H₄³⁺ as an irregular planar cluster: a two-sided bound from Temple's inequality, with the next level bounded by Sturmians

An electron moves around these fixed nuclei, with positions (x, y, z) in bohr:
  1: charge 1 at (−1, −0.1, 0)
  2: charge 1 at (0.1, −0.3, 0)
  3: charge 1 at (0, 0.5, 0)
  4: charge 1 at (0.9, −0.1, 0)
E is the ground-state energy. In atomic units, without the constant repulsion between the nuclei, H = −∇²/2 + V, where V is the sum over the nuclei of −(charge)/(distance from the nucleus). Write Δ for ∇².
A variational calculation with many Gaussians gives E ≈ −3.4856 (computed). It guides the search, but the proof does not rely on it. The task is to bound E from both sides, without a basis set. Proved bounds are rounded outwards at each step, and the window comes from the printed bounds.

Let E₁ be the next level among states that are even in z, as the lowest one is. On these states (H − E)(H − E₁) ≥ 0, as no level lies between. For a trial state with mean ⟨H⟩ < E₁ and variance σ² = ⟨H²⟩ − ⟨H⟩², that gives
  ⟨H⟩ − σ²/(E₁ − ⟨H⟩) ≤ E ≤ ⟨H⟩ (Temple's inequality).
E₁ may be replaced by a proved lower bound that is still above ⟨H⟩, but not by a variational estimate, which is too high. So first bound E₁ from below.

Let T = (k² − ∇²)/2. By the Birman–Schwinger principle, H has as many levels below −k²/2 as −kT⁻¹V has eigenvalues above k. For one nucleus of charge Z, that operator's eigenvalues are Z/n, and its eigenfunctions are the Sturmians of shell n, which are hydrogen-like orbitals that all have the exponent k. Keep the shells n ≤ N on each nucleus, and raise its other eigenvalues to Z/(N + 1). In the inner product ⟨f|T|g⟩, that gives
  −kT⁻¹V ≤ C + F,
where the number C is the sum of Z/(N + 1) over the nuclei, and F is the sum of Z(1/n − 1/(N + 1)) times the projection on each shell that is kept. F has finite rank, so its eigenvalues are those of a small matrix of the Sturmians' overlaps. These are polynomials times exponentials, such as (1 + kR) exp(−kR) for two 1s Sturmians a distance R apart. If C plus F's second largest eigenvalue on these states is at most k, then E₁ ≥ −k²/2. Here are the smallest such k, rounded up, as shells are added:
  N | size of the matrix | C | k | F's two largest eigenvalues | −k²/2, rounded down
  1 | 4 | 2.000 | 2.48 | 0.907, 0.479 | −3.08
  2 | 16 | 1.333 | 2.15 | 1.549, 0.809 | −2.32
  3 | 40 | 1.000 | 2.08 | 1.896, 1.074 | −2.17
At k = 2.08, the condition was verified in interval arithmetic, which proves E₁ ≥ −2.17.

Terms that are alike share a coefficient, and are written as sums:
  Σ is over all the nuclei
  Σ_A is over nucleus 1
  Σ_B is over nucleus 2
  Σ_C is over nucleus 3
  Σ_D is over nucleus 4
  Σ_K is over the pair (2, 3), 0.81 apart
  Σ_M is over the pair (1, 2), 1.1 apart
  Σ_N is over the pair (3, 4), 1.1 apart
  Σ_O is over the pair (1, 3), 1.2 apart
  Σ_T is over the triple (2, 3, 4)
Inside a sum, a, b and d are the electron's distances from the first, second and third nucleus. So |∇a| = 1 and Δa = 2/a, and c = ∇a·∇b is the cosine of the angle between the directions to the two nuclei. Also r² = x² + y² + z².

Now take ψ = P, with P a combination of Slater-like functions, so that Hψ = VP − ΔP/2. The variance is the mean square of Hψ/ψ − ⟨H⟩, the deviation of the local energy. The tables of regions show where that is large, but do not steer the search. Each round scans a fixed list of functions, with exponents and constants sized from the variational calculation, skipping any that are nearly combinations of those in use. Of the candidates that do not raise ⟨H⟩ too far, it keeps the one that gives the least σ². The others shown are sampled afterwards, favouring a low σ² or ⟨H⟩ but leaving out near-ties with the one kept. These rounds are only computed, and the last state is then treated rigorously.

Using the computed E, draw an exponent at random near 0.9√(−2E), and round it. Start with equal orbitals on all the nuclei, P = Σ(exp(−2.5a)).
Then ⟨H⟩ ≈ −3.29 and σ² ≈ 4.5. Temple's correction is about 4.5/1.1 ≈ 4.1.

Round 1. The variance comes from these regions:
  region | probability | share of σ² | mean deviation there
  within 0.3 of nucleus 1 | 3% | 30% | 4
  within 0.3 of nucleus 2 | 5% | 15% | 1.4
  within 0.3 of nucleus 3 | 5% | 19% | 2.2
  within 0.3 of nucleus 4 | 4% | 23% | 3
  in between | 74% | 12% | −0.5
  over 1 from every nucleus | 9% | 1% | −0.5
Some of the candidates have these Laplacians:
  f = Σ_A(exp(−4a)), Δf = Σ_A((16 − 8/a) exp(−4a)).
  f = Σ_K((a + b) exp(−1.25a − 1.25b)), Δf = Σ_K((2/a − 2.5(a + b)/a + 2/b − 2.5(a + b)/b − 5(1 + c) + 3.125(1 + c)(a + b)) exp(−1.25a − 1.25b)).
  f = exp(−2.5√(2 + r²)), Δf = (6.25r²/(2 + r²) + 2.5r²/((2 + r²)√(2 + r²)) − 7.5/√(2 + r²)) exp(−2.5√(2 + r²)).
  f = Σ_M((a² − b²) exp(−6a)), Δf = Σ_M((−36a + 12b²/a + 36a² − 36b² + 24bc) exp(−6a)).
With the coefficients that minimize σ² for each of the 90 candidates, the results include:
  function | its coefficient | ⟨H⟩ | σ²
  Σ_A(exp(−4a)) | −0.50 | −3.348 | 3.39
  Σ_K((a + b) exp(−1.25a − 1.25b)) | 4.3 | −3.416 | 0.373
  exp(−2.5√(2 + r²)) | 49 | −3.430 | 0.256
  Σ_M((a² − b²) exp(−6a)) | 0.28 | −3.328 | 3.42
Keep exp(−2.5√(2 + r²)). Rounded, P = Σ(exp(−2.5a)) + 50 exp(−2.5√(2 + r²)).
Then ⟨H⟩ ≈ −3.43 and σ² ≈ 0.26. Temple's correction is about 0.26/1.3 ≈ 0.20.

Round 2. The variance comes from these regions:
  region | probability | share of σ² | mean deviation there
  within 0.3 of nucleus 1 | 1% | 13% | 0.7
  within 0.3 of nucleus 2 | 4% | 18% | −1.0
  within 0.3 of nucleus 3 | 3% | 7% | −0.7
  within 0.3 of nucleus 4 | 2% | 7% | within ±0.05
  in between | 73% | 42% | −0.04
  over 1 from every nucleus | 17% | 13% | 0.44
Some of the candidates have these Laplacians:
  f = Σ_C(a² exp(−6a)), Δf = Σ_C((6 − 36a + 36a²) exp(−6a)).
  f = Σ_C(a exp(−6a)), Δf = Σ_C((2/a − 24 + 36a) exp(−6a)).
  f = Σ_O((a − b) exp(−2.5a)), Δf = Σ_O((2/a − 2/b − 10 + 5b/a + 6.25a − 6.25b + 5c) exp(−2.5a)).
  f = Σ_O(exp(−2.5b)/(2 + a)), Δf = Σ_O((−5/(b(2 + a)) + 6.25/(2 + a) − 2/(a(2 + a)²) + 5c/(2 + a)² + 2/(2 + a)³) exp(−2.5b)).
  f = Σ_K(exp(−2a − 2b)), Δf = Σ_K((−4/a − 4/b + 8 + 8c) exp(−2a − 2b)).
With the coefficients that minimize σ² for each of the 89 candidates, the results include:
  function | its coefficient | ⟨H⟩ | σ²
  Σ_C(a² exp(−6a)) | no gain (meaning under about 1%)
  Σ_C(a exp(−6a)) | no gain
  Σ_O((a − b) exp(−2.5a)) | 0.29 | −3.441 | 0.206
  Σ_O(exp(−2.5b)/(2 + a)) | 0.74 | −3.431 | 0.247
  Σ_K(exp(−2a − 2b)) | 3.3 | −3.452 | 0.146
  Σ_T(exp(−0.84a − 0.84b − 0.84d)) | 7.1 | −3.469 | 0.0842
Keep Σ_T(exp(−0.84a − 0.84b − 0.84d)). Rounded, P = Σ(exp(−2.5a)) + 40 exp(−2.5√(2 + r²)) + 7 Σ_T(exp(−0.84a − 0.84b − 0.84d)).
Then ⟨H⟩ ≈ −3.470 and σ² ≈ 0.084. Temple's correction is about 0.084/1.3 ≈ 0.065.

Round 3. The variance comes from these regions:
  region | probability | share of σ² | mean deviation there
  within 0.3 of nucleus 1 | 1% | 16% | 0.2
  within 0.3 of nucleus 2 | 5% | 13% | −0.39
  within 0.3 of nucleus 3 | 3% | 4% | −0.25
  within 0.3 of nucleus 4 | 3% | 9% | 0.3
  in between | 75% | 49% | −0.02
  over 1 from every nucleus | 13% | 9% | 0.23
Some of the candidates have these Laplacians:
  f = Σ_K(exp(−1.25a − 1.25b)), Δf = Σ_K((−2.5/a − 2.5/b + 3.125(1 + c)) exp(−1.25a − 1.25b)).
  f = Σ_K((a − b)² exp(−1.25a − 1.25b)), Δf = Σ_K((4(a − b)/a − 2.5(a − b)²/a − 4(a − b)/b − 2.5(a − b)²/b + 4(1 − c) + 3.125(1 + c)(a − b)²) exp(−1.25a − 1.25b)).
  f = x exp(−4√(2 + r²)), Δf = (16r²x/(2 + r²) + 4r²x/((2 + r²)√(2 + r²)) − 20x/√(2 + r²)) exp(−4√(2 + r²)).
  f = Σ_K(ab exp(−1.25a − 1.25b)), Δf = Σ_K((2a/b + 2b/a − 2.5a(2 + c) − 2.5b(2 + c) + 2c + 3.125ab(1 + c)) exp(−1.25a − 1.25b)).
With the coefficients that minimize σ² for each of the 88 candidates, the results include:
  function | its coefficient | ⟨H⟩ | σ²
  Σ_O(exp(−2.5b)/(2 + a)) | 0.72 | −3.470 | 0.0795
  Σ_K(exp(−1.25a − 1.25b)) | 2.3 | −3.476 | 0.0549
  Σ_K((a − b)² exp(−1.25a − 1.25b)) | 0.86 | −3.469 | 0.0716
  x exp(−4√(2 + r²)) | −230 | −3.479 | 0.0591
  Σ_K(ab exp(−1.25a − 1.25b)) | −3.6 | −3.479 | 0.0465
Keep Σ_K(ab exp(−1.25a − 1.25b)). Rounded, P = Σ(exp(−2.5a)) + 76 exp(−2.5√(2 + r²)) + 6 Σ_T(exp(−0.84a − 0.84b − 0.84d)) − 3.6 Σ_K(ab exp(−1.25a − 1.25b)).
Then ⟨H⟩ ≈ −3.479 and σ² ≈ 0.046. Temple's correction is about 0.046/1.3 ≈ 0.035.

Round 4. The variance comes from these regions:
  region | probability | share of σ² | mean deviation there
  within 0.3 of nucleus 1 | 1% | 14% | −0.1
  within 0.3 of nucleus 2 | 5% | 9% | −0.23
  within 0.3 of nucleus 3 | 4% | 5% | −0.02
  within 0.3 of nucleus 4 | 2% | 3% | −0.06
  in between | 77% | 57% | 0.02
  over 1 from every nucleus | 11% | 12% | 0.02
Some of the candidates have these Laplacians:
  f = z² exp(−4√(0.5 + r²)), Δf = (2 + 16r²z²/(0.5 + r²) + 4r²z²/((0.5 + r²)√(0.5 + r²)) − 28z²/√(0.5 + r²)) exp(−4√(0.5 + r²)).
  f = Σ_C(a² exp(−2.5a)), Δf = Σ_C((6 − 15a + 6.25a²) exp(−2.5a)).
  f = Σ_B(a exp(−2.5a)), Δf = Σ_B((2/a − 10 + 6.25a) exp(−2.5a)).
  f = Σ_M(exp(−1.25a − 1.25b)/(a + b)), Δf = Σ_M((−2.5/(a(a + b)) − 2.5/(b(a + b)) + 3.125(1 + c)/(a + b) − 2/(a(a + b)²) − 2/(b(a + b)²) + 5(1 + c)/(a + b)² + 4(1 + c)/(a + b)³) exp(−1.25a − 1.25b)).
  f = y² exp(−2.5√(0.5 + r²))/(0.5 + r²), Δf = (2/(0.5 + r²) − 17.5y²/((0.5 + r²)√(0.5 + r²)) − 14y²/(0.5 + r²)² + 6.25r²y²/(0.5 + r²)² + 12.5r²y²/((0.5 + r²)²√(0.5 + r²)) + 8r²y²/(0.5 + r²)³) exp(−2.5√(0.5 + r²)).
  f = Σ_M(exp(−1.25a − 1.25b)), Δf = Σ_M((−2.5/a − 2.5/b + 3.125(1 + c)) exp(−1.25a − 1.25b)).
With the coefficients that minimize σ² for each of the 87 candidates, the results include:
  function | its coefficient | ⟨H⟩ | σ²
  z² exp(−4√(0.5 + r²)) | −19 | −3.4820 | 0.0283
  Σ_C(a² exp(−2.5a)) | 0.65 | −3.4790 | 0.0448
  Σ_B(a exp(−2.5a)) | −0.45 | −3.4787 | 0.0439
  Σ_M(exp(−1.25a − 1.25b)/(a + b)) | 1.2 | −3.4804 | 0.0356
  y² exp(−2.5√(0.5 + r²))/(0.5 + r²) | no gain
  Σ_M(exp(−1.25a − 1.25b)) | 2.2 | −3.4809 | 0.0310
Keep z² exp(−4√(0.5 + r²)). Rounded, P = Σ(exp(−2.5a)) + 84 exp(−2.5√(2 + r²)) + 5 Σ_T(exp(−0.84a − 0.84b − 0.84d)) − 4 Σ_K(ab exp(−1.25a − 1.25b)) − 19z² exp(−4√(0.5 + r²)).
Then ⟨H⟩ ≈ −3.482 and σ² ≈ 0.029. Temple's correction is about 0.029/1.3 ≈ 0.022.

Round 5. The variance comes from these regions:
  region | probability | share of σ² | mean deviation there
  within 0.3 of nucleus 1 | 1% | 19% | −0.1
  within 0.3 of nucleus 2 | 5% | 8% | −0.14
  within 0.3 of nucleus 3 | 4% | 7% | 0.08
  within 0.3 of nucleus 4 | 2% | 3% | −0.11
  in between | 77% | 48% | 0.02
  over 1 from every nucleus | 11% | 15% | −0.05
Some of the candidates have these Laplacians:
  f = y² exp(−4√(0.5 + r²)), Δf = (2 + 16r²y²/(0.5 + r²) + 4r²y²/((0.5 + r²)√(0.5 + r²)) − 28y²/√(0.5 + r²)) exp(−4√(0.5 + r²)).
  f = Σ_N(exp(−2.5a − 1.25b)), Δf = Σ_N((−5/a − 2.5/b + 1.5625(5 + 4c)) exp(−2.5a − 1.25b)).
  f = Σ_M(exp(−1.25a − 2.5b)), Δf = Σ_M((−2.5/a − 5/b + 1.5625(5 + 4c)) exp(−1.25a − 2.5b)).
  f = Σ_K(exp(−2.5a)/(1 + b)), Δf = Σ_K((−5/(a(1 + b)) + 6.25/(1 + b) − 2/(b(1 + b)²) + 5c/(1 + b)² + 2/(1 + b)³) exp(−2.5a)).
  f = Σ_D(a exp(−4a)), Δf = Σ_D((2/a − 16 + 16a) exp(−4a)).
  f = Σ_M(exp(−0.5a − 2b)), Δf = Σ_M((−1/a − 4/b + 4.25 + 2c) exp(−0.5a − 2b)).
With the coefficients that minimize σ² for each of the 86 candidates, the results include:
  function | its coefficient | ⟨H⟩ | σ²
  y² exp(−4√(0.5 + r²)) | −12 | −3.4835 | 0.0225
  Σ_N(exp(−2.5a − 1.25b)) | −0.69 | −3.4821 | 0.0254
  Σ_M(exp(−1.25a − 2.5b)) | 1.2 | −3.4828 | 0.0207
  Σ_K(exp(−2.5a)/(1 + b)) | 0.48 | −3.4824 | 0.0235
  Σ_D(a exp(−4a)) | 0.20 | −3.4821 | 0.0277
  Σ_M(exp(−0.5a − 2b)) | 0.59 | −3.4823 | 0.0227
Keep Σ_M(exp(−1.25a − 2.5b)). Rounded, P = Σ(exp(−2.5a)) + 82 exp(−2.5√(2 + r²)) + 5 Σ_T(exp(−0.84a − 0.84b − 0.84d)) − 3.4 Σ_K(ab exp(−1.25a − 1.25b)) − 17z² exp(−4√(0.5 + r²)) + Σ_M(exp(−1.25a − 2.5b)).
Then ⟨H⟩ ≈ −3.483 and σ² ≈ 0.021. Temple's correction is about 0.021/1.3 ≈ 0.016.

Round 6. The variance comes from these regions:
  region | probability | share of σ² | mean deviation there
  within 0.3 of nucleus 1 | 1% | 22% | −0.1
  within 0.3 of nucleus 2 | 5% | 2% | −0.04
  within 0.3 of nucleus 3 | 4% | 5% | −0.09
  within 0.3 of nucleus 4 | 2% | 6% | −0.17
  in between | 77% | 52% | 0.01
  over 1 from every nucleus | 11% | 13% | 0.02
Some of the candidates have these Laplacians:
  f = Σ_A(a exp(−4a)), Δf = Σ_A((2/a − 16 + 16a) exp(−4a)).
  f = Σ_O(exp(−1.25a − 2.5b)), Δf = Σ_O((−2.5/a − 5/b + 1.5625(5 + 4c)) exp(−1.25a − 2.5b)).
  f = Σ_N(exp(−1.25a − 1.25b)/(a + b)), Δf = Σ_N((−2.5/(a(a + b)) − 2.5/(b(a + b)) + 3.125(1 + c)/(a + b) − 2/(a(a + b)²) − 2/(b(a + b)²) + 5(1 + c)/(a + b)² + 4(1 + c)/(a + b)³) exp(−1.25a − 1.25b)).
With the coefficients that minimize σ² for each of the 85 candidates, the results include:
  function | its coefficient | ⟨H⟩ | σ²
  Σ_K((a + b) exp(−1.25a − 1.25b)) | no gain
  Σ_A(a exp(−4a)) | 0.52 | −3.4833 | 0.0166
  y² exp(−4√(0.5 + r²)) | −9.5 | −3.4838 | 0.0173
  Σ_M(exp(−1.25a − 1.25b)/(a + b)) | no gain
  Σ_O(exp(−1.25a − 2.5b)) | 1.4 | −3.4835 | 0.0160
  Σ_N(exp(−1.25a − 1.25b)/(a + b)) | −0.20 | −3.4829 | 0.0205
Keep Σ_O(exp(−1.25a − 2.5b)). Rounded, P = Σ(exp(−2.5a)) + 80 exp(−2.5√(2 + r²)) + 7 Σ_T(exp(−0.84a − 0.84b − 0.84d)) − 2.5 Σ_K(ab exp(−1.25a − 1.25b)) − 15z² exp(−4√(0.5 + r²)) + 2 Σ_M(exp(−1.25a − 2.5b)) + 1.4 Σ_O(exp(−1.25a − 2.5b)).
Then ⟨H⟩ ≈ −3.483 and σ² ≈ 0.016. Temple's correction is about 0.016/1.3 ≈ 0.012.

Round 7. The variance comes from these regions:
  region | probability | share of σ² | mean deviation there
  within 0.3 of nucleus 1 | 1% | 17% | −0.2
  within 0.3 of nucleus 2 | 5% | 4% | −0.05
  within 0.3 of nucleus 3 | 4% | 5% | −0.01
  within 0.3 of nucleus 4 | 2% | 8% | −0.22
  in between | 76% | 55% | within ±0.005
  over 1 from every nucleus | 12% | 11% | 0.08
Some of the candidates have these Laplacians:
  f = Σ_O(exp(−2.5a − 1.25b)), Δf = Σ_O((−5/a − 2.5/b + 1.5625(5 + 4c)) exp(−2.5a − 1.25b)).
With the coefficients that minimize σ² for each of the 84 candidates, the results include:
  function | its coefficient | ⟨H⟩ | σ²
  Σ_M((a² − b²) exp(−6a)) | 0.076 | −3.4837 | 0.0133
  Σ_K((a + b) exp(−1.25a − 1.25b)) | no gain
  Σ_A(a exp(−4a)) | 0.52 | −3.4840 | 0.0127
  y² exp(−4√(0.5 + r²)) | −7.0 | −3.4842 | 0.0147
  Σ_A(exp(−4a)) | −0.093 | −3.4835 | 0.0149
  Σ_O(exp(−2.5a − 1.25b)) | 0.23 | −3.4837 | 0.0158
Keep Σ_A(a exp(−4a)). Rounded, P = Σ(exp(−2.5a)) + 74 exp(−2.5√(2 + r²)) + 6 Σ_T(exp(−0.84a − 0.84b − 0.84d)) − 2.3 Σ_K(ab exp(−1.25a − 1.25b)) − 13z² exp(−4√(0.5 + r²)) + 1.9 Σ_M(exp(−1.25a − 2.5b)) + 1.2 Σ_O(exp(−1.25a − 2.5b)) + 0.5 Σ_A(a exp(−4a)).
Then ⟨H⟩ ≈ −3.4840 and σ² ≈ 0.013. Temple's correction is about 0.013/1.3 ≈ 0.010.
One more round still finds a gain, but only seven rounds were planned, so stop here.

For the last state kept, integration with interval arithmetic on boxes, with separate bounds at the nuclei and far away, gives −3.48478 ≤ ⟨H⟩ ≤ −3.48328 and σ² ≤ 0.0131. Temple's correction is at most 0.0131/1.31 ≤ 0.0100, which proves −3.49478 ≤ E ≤ −3.48328, a window of 0.012.